Rydberg blockade on a 20-site patch of the triangular lattice, at detuning Δ = 2

20 atoms sit on a triangular grid of spacing 1 (dots are empty):
   .   1   2   3   4   5
 .   6   7   8   9  10
  11  12  13  14  15   .
16  17  18  19  20   .
A radius of 1.3 blockades 43 pairs. No such pair may be doubly excited. In units of half the Rabi frequency, H = −Σ σˣᵢ − Δk on the allowed configurations, where k counts excited atoms and Δ = 2. Bound the lowest energy E₀.

Bounds, including those on Hψ/ψ, ⟨k⟩ and the cliques' levels, are rounded outwards (lower ones down, upper ones up). Widths come from the printed bounds.

Keeping the blockade only inside the cliques {1,6,7}, {2,3,8}, {4,5,10}, {9,15}, {11,16,17}, {12,13,18}, {14,19,20} enlarges the space, which can only lower the energy. Each clique is then a superatom whose drive grows as √size, with lowest level −(2 + √(4 + 4×3))/2 = −3 and −(2 + √(4 + 4×2))/2 > −2.733, so E₀ ≥ −6×3 − 2.733 = −20.733.

Off-diagonal elements are ≤ 0, so E₀ ≥ min Hψ/ψ for any ψ > 0 (Barta). The N(k) configurations with k excitations leave at most F(k) atoms free to be excited. Take ψ = 1.03ᵏ. Then Hψ/ψ (last column) is lowest for an excited set that leaves the most free:
k | N | such a set | its free atoms | F | −k/1.03 − 2k − 1.03F ≥
0 | 1 | {} | {1…20} | 20 | −20.6
1 | 20 | {5} | {1,2,3,6,7,8,9,11…20} | 17 | −20.49
2 | 147 | {5,16} | {1,2,3,6,7,8,9,12,13,14,15,18,19,20} | 14 | −20.37
3 | 500 | {1,3,5} | {11…20} | 10 | −19.22
4 | 814 | {1,3,5,15} | {11,12,13,16,17,18,19} | 7 | −19.1
5 | 588 | {1,3,5,12,16} | {14,15,19,20} | 4 | −18.98
6 | 153 | {1,5,12,15,16,19} | {3,8} | 2 | −19.89
7 | 6 | {1,3,5,12,15,16,19} | {} | 0 | −20.8
So this ψ gives E₀ ≥ −20.80. From above, ψ = 1.3ᵏ weights the rows by N×1.69ᵏ ≈ 1, 33.8, 420, 2413, 6640, 8106, 3565, 236. The unrounded weights give ⟨k⟩ ≥ 4.587, so E₀ ≤ −(2 + 2/1.3)⟨k⟩ ≤ −16.23.

Now let ψ be any function of k. Barta gives E₀ ≥ −19.48 if every ratio r(k) = ψ(k+1)/ψ(k) has F(k)r(k) ≤ 19.48 − 2k − k/r(k−1). Rounding each down:
  r(0) = 19.48/20 → 0.974
  r(1) = (19.48 − 2 − 1/0.974)/17 → 0.967
  r(2) = (19.48 − 4 − 2/0.967)/14 → 0.957
  r(3) = (19.48 − 6 − 3/0.957)/10 → 1.034
  r(4) = (19.48 − 8 − 4/1.034)/7 → 1.087
  r(5) = (19.48 − 10 − 5/1.087)/4 → 1.22
  r(6) = (19.48 − 12 − 6/1.22)/2 → 1.28
and finally 19.48 − 14 − 7/1.28 ≈ 0.011 ≥ 0. This is a tridiagonal eigenproblem with squared off-diagonals (k+1)F(k) = 20, 34, 42, 40, 35, 24, 14. Rayleigh's upper bound replaces F(k) by its mean (k+1)N(k+1)/N(k), giving 20, 2²×147/20 ≈ 29.4, 3²×500/147 ≈ 30.6, 4²×814/500 ≈ 26.0, 5²×588/814 ≈ 18.1, 6²×153/588 ≈ 9.37, 7²×6/153 ≈ 1.92.

Or each excited atom brings its own factor:
atoms | neighbours | factor | true occupation ≈
5, 16 | 5: {4,10} | 1.26 | 0.72
1, 20 | 1: {2,6,7} | 1.15 | 0.41
2, 19 | 2: {1,3,7,8} | 1.15 | 0.40
3, 18 | 3: {2,4,8,9} | 0.86 | 0.13
4, 17 | 4: {3,5,9,10} | 1.02 | 0.09
6, 15 | 6: {1,7,11,12} | 1.15 | 0.41
10, 11 | 10: {4,5,9,15} | 0.68 | 0.01
7, 14 | 7: {1,2,6,8,12,13} | 0.68 | 0.003
8, 13 | 8: {2,3,7,9,13,14} | 1.02 | 0.26
9, 12 | 9: {3,4,8,10,14,15} | 1.15 | 0.39
Of the 2229 configurations, none is worse than the first of these three:
  none excited, all free: −8×1.15 − 2×0.86 − 4×1.02 − 2×1.26 − 4×0.68 ≥ −20.240
  {1,4,8,12,15,16,19} excited, none free: −14 − 4/1.15 − 2/1.02 − 1/1.26 ≥ −20.233
  {1,3,5,12,15,16,19} excited, none free: −14 − 4/1.15 − 1/0.86 − 2/1.26 ≥ −20.229
So E₀ ≥ −20.240, against −20.80 with one factor.

Barta's and Rayleigh's bounds, each optimized separately, with parameters counted after symmetry and widths relative to the 3.4887 that driving provably gains below −14:
  ψ(k), from the two tridiagonal eigenvalues (7 parameters): [−19.4768, −16.3712], 89%
  a factor per excited atom (10 parameters): [−20.2311, −16.8211], 97.7%
  × a function of k (16 parameters): [−19.0421, −16.9028], 61%
  × a factor per free atom (25 parameters, 0.3 s): [−18.0153, −17.2912], 21%
  × pair factors at distance 2 in the blockade graph (48 parameters, 1 s): [−17.8165, −17.3779], 13%
  eigenvector (all 2229 configurations): [−17.4888, −17.4887]

Elsewhere ψ(k) gives [−4.30, −3.98] at Δ = −4, [−11.17, −9.37] at Δ = 0 and [−140.70, −140.09] at Δ = 20. For large Δ the ends approach −7Δ − 14/Δ and −7Δ − 1.92/Δ.